Bounds on ground-state correlations in the Emery model on the CuO₂ plane

Spin-½ holes move on an infinite two-dimensional lattice with sites A, B and C in each cell. A is copper, and the rest oxygen. Each cell's bonds, with the far end's cell offset in brackets, are A–B, A–C, B–A(1,0), C–A(0,1). Coordination numbers are 4 for A, and 2 for B and C.

  H = Σ_bonds [−t T_ij + V n_i n_j] + Σ_sites [U d_i + ε n_i],

with T_ij = Σ_σ (c†_iσ c_jσ + h.c.), n_i = n_i↑ + n_i↓ and d_i = n_i↑ n_i↓. Here t = 1 and V = 1; U = 6, ε = 0 on A; U = 3, ε = 4 on B and C. There are n = 1/3 holes per site, or 1 per cell, and e is the ground-state energy per site. What can be proved about ⟨n(B00)⟩ and ⟨d(A00)⟩ and about other local means, in any ground state averaged over the translations and point symmetries of H? Sites are named by position, so B10 is site B of cell (1,0).

Bounds and proved ranges are rounded outwards (lower ends down, upper ends up), and a tiny safety margin can shift even round values. Percentages and ratios come from the printed numbers.

Averaging also over spin rotations changes none of the means bounded here. The state's expectation values (moments) have the given density, and obey four more kinds of constraint. Minimizing and maximizing a mean over all symmetric moments that do so is a semidefinite program, whose dual certifies the range.

Positivity: ⟨O†O⟩ ≥ 0 for every O on one bond, and for all linear combinations of the following. Operators are taken from windows: those of radius 0 to 3, counted in bonds, around the sites A00 B00 hold 2, 6, 12 and 24 sites. The largest supplies c_i; b_i. That of radius 1 supplies S_i; {n_i, n_i²}; c_i c_i; c†_i c_j; c_i c_j; ñ_i c_j; S_i c_j; c†_i c_j c_j; S_i S_j; S_i c_l. Here a pair i, j is a bond; l is two bonds from i; ñ_i = n_i − 1; b_iσ = (2n_i,−σ − 1)c_iσ; S is the spin. Adjoints and all spin components are included. Positivity is also imposed for all O on the sites A00 B00 C00, A00 B00 A10 and B00 A10 B10. These involve 796 moments and give e ≥ −0.2589.

Energy: a ground state lies below every trial state. Uncorrelated sites, filled at random so as to minimize just the on-site terms, have energy 0. A Hartree–Fock state in a doubled cell (local spins up to 0.44, hardly any net spin) gives e ≤ −0.2432. Separate strips holding 15/16 of the bonds, in matrix-product states of bond dimension 50, give e ≤ −0.2272. So the moments' energy is held below −0.2432.

Stationarity: ⟨[H, O]⟩ = 0 for every number-conserving O. A search among O of low degree gave 16 independent equations with no new moments. An example follows. We write X_ij = Σ_σ (c†_iσ c_jσ + h.c.) n_i,−σ.
O = Σ_σ c†_iσ c_jσ − h.c., with i = B10, j = A10, gives after merging equivalent terms
  −2⟨n(A10)⟩ + 2⟨n(B10)⟩ + 4⟨T(A10,B10)⟩ − 5⟨X(A10,B10)⟩ + 2⟨X(B10,A10)⟩ + 2⟨T(B10,C10)⟩ − ⟨T(A10,A20)⟩ + ⟨T(B00,B10)⟩ − 2⟨n(B10) T(A10,C10)⟩ + ⟨n(A10) T(B10,A20)⟩ − ⟨n(B00) T(A10,B10)⟩ = 0.
Without stationarity, the moments found at the lowest and highest ⟨n(B00)⟩ make it −0.51 and 0.55.

Stability: the state is a ground state of H − μN for some chemical potential μ, so ⟨O†[H − μN, O]⟩ ≥ 0. This is imposed for linear combinations of one-site operators from the window of radius 1. Since μ is unknown, they have to conserve N. For Hermitian O it is the sum rule ⟨[O, [H, O]]⟩ ≥ 0:
  O = d(B00) gives 2⟨X(B00,A00)⟩ ≥ 0;
  O = n(B00) gives 2⟨T(A00,B00)⟩ ≥ 0.

The table has the proved ranges as constraints are added, and then as some are weakened again.
constraints | ⟨n(B00)⟩ | ⟨d(A00)⟩ | seconds
single bonds and energy | 0.0105 to 0.2620 | 0.0000 to 0.1076 | <0.1
positivity and energy | 0.0405 to 0.1070 | 0.0000 to 0.0263 | 7
+ stationarity | 0.0576 to 0.0812 | 0.0008 to 0.0178 | 6
+ stability | 0.0576 to 0.0812 | 0.0008 to 0.0178 | 6
no energy ceiling | 0.0427 to 0.5001 | 0.0000 to 0.3423 | 5
no energy ceiling and no stability | 0.0427 to 0.5001 | 0.0000 to 0.3470 | 5
For ⟨n(B00)⟩, stationarity narrows the range by 65%. With no ceiling it is 19 times as wide. For ⟨d(A00)⟩, stationarity narrows the range by 35%. With no ceiling it is 20 times as wide.

With all constraints, and P_ij = c†_i↑ c†_i↓ c_j↓ c_j↑ + h.c., the proved ranges are these, beside uncertified values.
mean | bonds apart | proved range | best trial state
⟨n(B00)⟩ | 0 | 0.0576 to 0.0812 | 0.0603
⟨n(A00)⟩ | 0 | 0.837 to 0.885 | 0.879
⟨d(A00)⟩ | 0 | 0.0008 to 0.0178 | 0.0033
⟨d(B00)⟩ | 0 | 0.0001 to 0.0036 | 0.0009
⟨T(A00,B00)⟩ | 1 | 0.325 to 0.403 | 0.336
⟨T(B00,B10)⟩ | 2 | 0.041 to 0.119 | 0.063
⟨T(B00,C00)⟩ | 2 | 0.049 to 0.107 | 0.063
⟨T(A00,A10)⟩ | 2 | 0.056 to 0.408 | 0.114
⟨S(A00)·S(B00)⟩ | 1 | −0.023 to 0.004 | −0.008
⟨S(A00)·S(A10)⟩ | 2 | −0.570 to 0.132 | −0.191
⟨S(B00)·S(B10)⟩ | 2 | −0.013 to 0.006 | −0.0003
⟨n(A00) n(B00)⟩ | 1 | 0.024 to 0.037 | 0.027
⟨n(B00) n(B10)⟩ | 2 | 0.000 to 0.026 | 0.003
⟨n(B00) n(C00)⟩ | 2 | 0.000 to 0.021 | 0.003
⟨n(A00) n(A10)⟩ | 2 | 0.667 to 0.798 | 0.772
⟨P(A00,B00)⟩ | 1 | −0.0008 to 0.0080 | 0.0018

The sign of the spin correlation is left open for ⟨S(A00)·S(B00)⟩, ⟨S(A00)·S(A10)⟩ and ⟨S(B00)·S(B10)⟩. The ranges prove, for instance, ⟨n(A00)⟩ > ⟨n(B00)⟩, ⟨n(A00) n(A10)⟩ > ⟨n(B00) n(B10)⟩ and ⟨n(A00) n(A10)⟩ > ⟨n(B00) n(C00)⟩. The energy itself is known to 6.5% of the 0.2432 gained over the uncorrelated sites: −0.2589 ≤ e ≤ −0.2432.